Extended Bose–Hubbard model on the cross-linked ladder at filling 1

Each site of the infinite cross-linked ladder (two legs, with both diagonals in every square) holds any number of bosons, n = b†b. A site has 2 leg bonds, 1 rung bond and 2 diagonal bonds.
H = −Σ_leg K_ij − Σ_rung K_ij − ¼ Σ_diagonal K_ij + (2/3) Σ_leg n_i n_j + (2/3) Σ_rung n_i n_j + (1/6) Σ_diagonal n_i n_j + Σ u_i, with K_ij = b_i†b_j + h.c. and u = 3n(n − 1).
Bound e, the lowest energy per site at mean density ⟨n⟩ = 1.

Bounds and percentage ranges are rounded outwards (lower ends down, upper ends up). Gaps and other percentages come from the printed numbers.

Anderson's bound writes H as a sum of overlapping cluster Hamiltonians h, each at least its lowest level. A chemical potential handles the density: replacing u by v = u − 0.5n shifts e by −0.5. Each h conserves N = Σ n, so small N can be diagonalized (levels at or near the minimum are rounded down, to certified floors). For the tail of large N, h is bounded by a sum of one-site floors, since ±K_ij ≤ n_i + n_j, and n_i n_j ≥ 0.
A leg bond has h = −K₁₂ + (2/3)n₁n₂ + (2/7)(v₁ + v₂). On |1, 1⟩, |2, 0⟩ (symmetrized) it is [8/21, −2; −2, 10/7]. For N = 0…3 the lowest levels are 0, −1.143, −1.1627, −0.015. For whole n the floor is (6/7)n² − 2n ≥ 0.6n − 62/35 on each end, so h ≥ 0.6N − 124/35, which is at least −1.1429 from N = 4 on.
A rung bond has the same h as a leg bond.
A diagonal bond has 1/4 times the h of a leg bond.
So e ≥ 0.5 − 1.1627 + 1/2 × (−1.1627) − 0.2907 ≥ −1.535.

For the star of bonds around a site, let h be 0.61u − 1.79n at the centre, plus the mean of 0.23u − 0.63n − K + (2/3)n n_centre over its 2 leg neighbours, plus 0.12u − 0.31n − 0.5K + (1/3)n n_centre for its rung neighbour, plus the mean of 0.04u − 0.07n − 0.25K + (1/6)n n_centre over its 2 diagonal neighbours. For N = 0…8 the lowest levels are 0, −2.202, −2.917, −3.311, −3.487, −3.5445, −3.542, −3.483, −3.369, and none is below −3.204 from there to N = 21. For whole n the floor is 1.83n² − 5.37n ≥ 0.6n − 4.62 on the centre, 0.345n² − 1.16n ≥ 0.6n − 2.175 on each of 2 tips, 0.36n² − 1.17n ≥ 0.6n − 2.1 on one tip and 0.06n² − 0.22n ≥ 0.6n − 2.8 on each of 2 tips, so h ≥ 0.6N − 16.67, which is at least −3.47 from N = 22 on. The stars add up to H with u replaced by u − 2.8n, so e ≥ 2.8 − 3.5445 ≥ −0.745.

Trial states bound e from above. The best Gutzwiller product of one-site states that was found has probabilities P(0), P(1), … ≈ 0.214, 0.587, 0.184, 0.015, <0.001, … with |⟨b⟩| = 0.91. From its unrounded amplitudes, on-site energy 1.381, neighbours' interaction 1.167 and hopping −2.923 give e ≤ −0.375. Products of clusters of 2 sites, holding all the rung bonds, give −0.421. Matrix-product states of bond dimension 2, 4, 8 and 12 give −0.529, −0.584, −0.596 and −0.597.

In the table, a cluster's bonds first have equal weights within a class, each with its share of its ends. Then each u, n, K_ij and n_i n_j gets its own weight. The chemical potential is optimized for every entry. Sectors up to the listed N (lower for a row's smaller clusters) are certified one by one, on symmetric states, which hold the lowest level by Perron–Frobenius. A star's rim is the bonds among its tips. 'With all neighbours' adds every adjacent site, and all bonds among them. A 4-clique is four mutually bonded sites, and also counts as two triangles on one bond. An asterisk means that the tail's floor is reached, so a higher N could do better. Gaps from the reweighted bounds to −0.597 are relative to T = 3.00, the size of the hopping energy in the matrix-product state.
clusters | sites | N ≤ | states in the largest sector | e ≥ (equal) | e ≥ (reweighted) | gap | seconds
bonds | 2, 2, 2 | 24 | 13 | −1.535 | −1.535 | 31% | 0.2
triangles | 3 | 10 | 66 | −1.102 | −1.079 | 16% | 0.3
4-cliques | 4 | 10 | 76 | −0.925 | −0.925 | 11% | 0.08
two triangles on one bond | 4, 4, 4 | 10 | 161 | −0.921 | −0.884 | 9.6% | 0.8
stars | 6 | 25 | 42224 | −0.760 | −0.742 | 4.8% | 32
stars with their rims | 6 | 18 | 8536 | −0.756 | −0.728 | 4.4% | 2
triangles with all neighbours | 8 | 19 | 164450 | −0.740* | −0.685* | 2.9% | 57
bonds with all neighbours | 8, 6 | 19 | 164450 | −0.754* | −0.685* | 2.9% | 71

For the triangles with all neighbours, leaving the weights of n, of u or of the bonds unoptimized gives −0.701, −0.690 or −0.708. With all weights free, also making equivalent sites agree on every P(n) up to n = 4 gives −0.677. Thus −0.677 ≤ e ≤ −0.597, and the Gutzwiller bound is too high by 7.4% to 11% of T.

With the hopping scaled by s, using reweighted two triangles on one bond:
s | e ≥ | Gutzwiller e ≤ | its largest |⟨b⟩|
1/4 | 1.031 | 1.167 | 0
1/2 | 0.560 | 0.915 | 0.75
3/4 | −0.121 | 0.325 | 0.87
5/4 | −1.684 | −1.127 | 0.94
3/2 | −2.505 | −1.908 | 0.95
2 | −4.181 | −3.524 | 0.97
As e is concave in s, the true hopping energy at s = 1 is at least (−4.181 + 0.597)/1 = −3.584 and at most (−0.597 − 0.56)/0.5 = −2.314.